A ladder of bounds on the lowest ¹A₁, ³B₂ and ¹B₂ levels of BHe₂⁷⁺ (isosceles triangle with apex angle 120°, R = 0.5 bohr)

Two electrons move in the continuum around fixed nuclei: He(1) and He(2) are each a distance R from B, at an angle of 120°, where R = 0.5. In atomic units Ĥ = h₁ + h₂ + 1/r₁₂, with h = −∇²/2 − 2/r_He(1) − 5/r_B − 2/r_He(2). Energies omit the nuclear repulsion, 2·10/0.5 + 4/0.866 ≈ 44.619. The point group is C2v, with He(1) at (0, 0.43, −0.14), B at (0, 0, 0.11) and He(2) at (0, −0.43, −0.14). In each of the sectors ¹A₁ (totally symmetric), ³B₂ (transforming like y) and ¹B₂, the levels are E₀ ≤ E₁ ≤ …, with each multiplet counted once. Enclose E₀.

Bounds are rounded outwards (lower ones and ρ down, upper ones up). Percentage gaps come from the printed numbers.

The simplest bound unites the centres. With the hydrogen-like g_A = −∇²/2 − 9/r_A, h = (2/9)g_He(1) + (5/9)g_B + (2/9)g_He(2), so dropping the repulsion and filling each g's shells gives at least −81 for singlets (1s²) and −50.625 for triplets (1s 2s). The states of h below −3.3 are counted by the eigenvalues above 1 of its Birman–Schwinger kernel. Expanding that in 1518 Sturmians, with a bound on the rest, shows that eigenvalue number 15 is at most 0.903, so there are only 14: 7×a₁ + 3×b₂ + 3×b₁ + a₂. Gaussian orbitals |i⟩ approximate those, and 7×a₁ + 4×b₂ + 3×b₁ + a₂ more, marked °, allow for correlation. Bounds on their residuals prove h ≥ Σ eᵢ|i⟩⟨i| − 3.3(1 − P), where P projects on all 29. These are the main ones used below, with their radius about the centre of charge, their mean inverse distance from each kind of centre (which shows where they sit) and their e:

orbital | √⟨r²⟩ | ⟨1/r_He(1)⟩ | ⟨1/r_B⟩ | e
1a₁ | 0.342 | 2.08 | 5.04 | −20.550
1b₂ | 0.659 | 2.24 | 1.87 | −10.287
2a₁ | 0.705 | 1.79 | 2.06 | −9.184
3a₁ | 0.97 | 1.17 | 1.67 | −7.220
4a₁ | 1.2 | 1.19 | 1.05 | −4.881
2b₂ | 1.2 | 1.05 | 1.03 | −4.648
3b₂ | 1.6 | 0.92 | 0.88 | −4.381
4b₂° | 1.3 | 1.87 | 1.31 | −1.610

¹A₁ has 14·15/2 (a₁⊗a₁) + 7·8/2 (b₂⊗b₂) + 6·7/2 (b₁⊗b₁) + 2·3/2 (a₂⊗a₂) = 157 configurations. ³B₂ has 14·7 (a₁⊗b₂) + 6·2 (b₁⊗a₂) = 110 configurations. ¹B₂ has 14·7 (a₁⊗b₂) + 6·2 (b₁⊗a₂) = 110 configurations. Without repulsion a configuration has its bare energy, the sum of its e. A state with an electron outside P is only known to lie above −20.550 − 3.3 = −23.850, a ceiling on every bound from these orbitals. Bazley's projection restores part of the repulsion: by Cauchy–Schwarz, 1/r₁₂ is at least the operator that is (Q r₁₂ Q)⁻¹ on a set Q of configurations and 0 elsewhere, so that replacement lowers every level.

Alone in Q, a configuration is lifted by 1/⟨r₁₂⟩, which is less than its true ⟨1/r₁₂⟩, while the others stay at their bare energies. The lowest few are:

sector | configuration | bare | ⟨r₁₂⟩ | bare + 1/⟨r₁₂⟩ | ⟨1/r₁₂⟩
¹A₁ | (1a₁)² | −20.550 − 20.550 = −41.100 | 0.4247 | −38.75 | 3.18
¹A₁ | 1a₁ 2a₁ | −20.550 − 9.184 = −29.734 | 0.6970 | −28.30 | 2.01
¹A₁ | 1a₁ 3a₁ | −20.550 − 7.220 = −27.770 | 0.9049 | −26.66 | 1.57
¹A₁ | 1a₁ 4a₁ | −20.550 − 4.881 = −25.431 | 1.157 | −24.57 | 1.07
³B₂ | 1a₁ 1b₂ | −20.550 − 10.287 = −30.837 | 0.7449 | −29.49 | 1.57
³B₂ | 1a₁ 2b₂ | −20.550 − 4.648 = −25.198 | 1.172 | −24.34 | 1.01
³B₂ | 1a₁ 3b₂ | −20.550 − 4.381 = −24.931 | 1.505 | −24.27 | 0.814
³B₂ | 1a₁ 4b₂° | −20.550 − 1.610 = −22.160 | 1.186 | −21.32 | 1.19
¹B₂ | 1a₁ 1b₂ | −20.550 − 10.287 = −30.837 | 0.6335 | −29.26 | 2.05
¹B₂ | 1a₁ 2b₂ | −20.550 − 4.648 = −25.198 | 1.169 | −24.34 | 1.04
¹B₂ | 1a₁ 3b₂ | −20.550 − 4.381 = −24.931 | 1.495 | −24.26 | 0.904
¹B₂ | 1a₁ 4b₂° | −20.550 − 1.610 = −22.160 | 1.176 | −21.31 | 1.32

With Q made of all configurations of the lowest orbitals (15 s in all), each sector's first two levels are bounded as follows:

orbitals | size of Q in ¹A₁ | E₀ ≥ | E₁ ≥ | size of Q in ³B₂ | E₀ ≥ | E₁ ≥ | size of Q in ¹B₂ | E₀ ≥ | E₁ ≥
1 | 1 | −38.746 | −29.734 | 0 | −30.837 | −25.198 | 0 | −30.837 | −25.198
2 | 2 | −38.726 | −29.734 | 1 | −29.495 | −25.198 | 1 | −29.259 | −25.198
3 | 4 | −38.667 | −28.243 | 2 | −29.485 | −25.198 | 2 | −29.254 | −25.198
4 | 5 | −38.660 | −28.241 | 2 | −29.485 | −25.198 | 2 | −29.254 | −25.198
6 | 12 | −38.598 | −28.228 | 4 | −29.463 | −25.198 | 4 | −29.244 | −25.198
9 | 18 | −38.593 | −28.224 | 13 | −29.430 | −24.344 | 13 | −29.184 | −24.337
14 | 41 | −38.563 | −28.164 | 24 | −29.426 | −24.343 | 24 | −29.183 | −24.336
21 | 83 | −38.505 | −28.075 | 58 | −29.374 | −24.285 | 58 | −29.072 | −24.275
29 | 157 | −38.251 | −27.932 | 110 | −29.320 | −24.262 | 110 | −28.973 | −24.250

For a normalized ψ of K symmetrized correlated Gaussians, λ = ⟨Ĥ⟩ is an upper bound and r = (Ĥ − λ)ψ is the residual. If λ < ρ ≤ E₁, then (Ĥ − E₀)(Ĥ − ρ) ≥ 0, which gives Temple's E₀ ≥ λ − ‖r‖²/(ρ − λ). Even with half its kinetic energy, h is certified to stay above −34. So with T the electrons' kinetic energy and any s > 0, Ĥ + c ≥ (T + s)/2 for c = 68 + s/2. Dividing the product by Ĥ + c discounts the residual's short wavelengths, and gives the weighted bound E₀ ≥ λ − μ(ρ + c)/(ρ − λ) for a certified μ ≥ 2⟨r|(T + s)⁻¹|r⟩. Both norms are rounded up far enough to cover the rounding of λ.

¹A₁ has ρ = −27.932, s = 20 and c = 78:

K | λ | ‖r‖² | μ | Temple's bound | weighted bound | seconds
4 | −37.869 | 208 | 0.375 | −58.9 | −39.759 | 0.3
8 | −38.016 | 97.6 | 0.0878 | −47.70 | −38.452 | 0.5
16 | −38.0463 | 59.1 | 0.0168 | −43.89 | −38.1295 | 1.2
32 | −38.05265 | 19.9 | 0.00190 | −40.02 | −38.06205 | 2.6
64 | −38.053336 | 8.57 | 0.000159 | −38.901 | −38.054123 | 7.4
128 | −38.0533921 | 3.56 | 1.33×10⁻⁵ | −38.406 | −38.0534579 | 23
256 | −38.05339636 | 2.20 | 1.86×10⁻⁶ | −38.271 | −38.05340557 | 85

In the last row ρ − λ = 10.12139636, so the weighted bound subtracts 1.86×10⁻⁶·50.068/10.12139636 ≤ 0.00000921.

³B₂ has ρ = −24.262, s = 20 and c = 78:

K | λ | ‖r‖² | μ | Temple's bound | weighted bound | seconds
4 | −29.071 | 133 | 0.383 | −56.8 | −33.351 | 0.3
8 | −29.236 | 78.8 | 0.116 | −45.1 | −30.490 | 0.7
16 | −29.287 | 42.5 | 0.0239 | −37.75 | −29.543 | 1.4
32 | −29.2977 | 18.8 | 0.00371 | −33.04 | −29.3373 | 3.1
64 | −29.29915 | 8.64 | 0.000398 | −31.02 | −29.30340 | 7.7
128 | −29.299294 | 3.19 | 4.25×10⁻⁵ | −29.933 | −29.299748 | 23
256 | −29.2993088 | 1.81 | 7.01×10⁻⁶ | −29.659 | −29.2993836 | 89

In the last row ρ − λ = 5.0373088, so the weighted bound subtracts 7.01×10⁻⁶·53.738/5.0373088 ≤ 0.0000748.

¹B₂ has ρ = −24.25, s = 20 and c = 78:

K | λ | ‖r‖² | μ | Temple's bound | weighted bound | seconds
4 | −28.654 | 135 | 0.390 | −59.4 | −33.414 | 0.3
8 | −28.822 | 82.4 | 0.121 | −46.9 | −30.245 | 0.6
16 | −28.873 | 44.9 | 0.0272 | −38.59 | −29.190 | 1.4
32 | −28.8848 | 25.6 | 0.00453 | −34.41 | −28.9374 | 3.0
64 | −28.88645 | 7.23 | 0.000501 | −30.45 | −28.89226 | 7.9
128 | −28.886635 | 3.40 | 5.27×10⁻⁵ | −29.620 | −28.887246 | 24
256 | −28.886652 | 2.02 | 9.64×10⁻⁶ | −29.323 | −28.886764 | 87

In the last row ρ − λ = 4.636652, so the weighted bound subtracts 9.64×10⁻⁶·53.75/4.636652 ≤ 0.000112.

Here are the lower bounds together. In brackets is each one's gap to the best upper bound, relative to the ionization energy (the ion's ground energy, from a separate trial function, less this level's upper bound: −20.548 + 38.053 = 17.505 for ¹A₁, −20.548 + 29.299 = 8.751 for ³B₂, −20.548 + 28.886 = 8.338 for ¹B₂).

method | ¹A₁ | ³B₂ | ¹B₂
united centres | −81 (245%) | −50.625 (244%) | −81 (625%)
bare | −41.100 (17%) | −30.837 (18%) | −30.837 (23%)
Bazley, one configuration | −38.746 (4.0%) | −29.495 (2.2%) | −29.259 (4.5%)
Bazley, 29 orbitals | −38.251 (1.1%) | −29.320 (0.24%) | −28.973 (1.0%)
Temple | −38.271 (1.2%) | −29.659 (4.1%) | −29.323 (5.2%)
weighted | −38.05340557 (0.000053%) | −29.2993836 (0.00085%) | −28.886764 (0.0013%)
E₀ ∈ | [−38.05340557, −38.05339636] | [−29.2993836, −29.2993088] | [−28.886764, −28.886652]

³B₂ − ¹A₁ is in [8.75401276, 8.75409677], and the first row whose bound on ³B₂ proves that order is "bare". ¹B₂ − ¹A₁ is in [9.16663236, 9.16675357], and the first row whose bound on ¹B₂ proves that order is "bare". Adding at least 44.618 for the centres puts ¹A₁ above 6.564, at least 28.536 above separated ground-state B³⁺ + He²⁺ + He²⁺ (at most −(5 − 5/16)² ≤ −21.972, by a screened 1s² trial function). Adding at least 44.618 for the centres puts ³B₂ above 15.318, at least 29.818 above separated ground-state B⁴⁺ + He⁺ + He²⁺ (−25/2 − 2 = −14.5). The lowest triplet is ³B₂, as the same methods give ³A₁ ≥ −28.288, ³B₁ ≥ −27.233 and ³A₂ ≥ −24.139. The last trial functions have these means, which are not bounds (Σ runs over the electrons, and equivalent centres are averaged):

state | kinetic energy | r₁₂ | 1/r₁₂ | Σ1/r_He(1) | Σ1/r_B
¹A₁ | 23.288 | 0.459 | 2.908 | 4.155 | 9.526
³B₂ | 19.965 | 0.777 | 1.501 | 4.251 | 6.752
¹B₂ | 19.965 | 0.694 | 1.846 | 4.175 | 6.800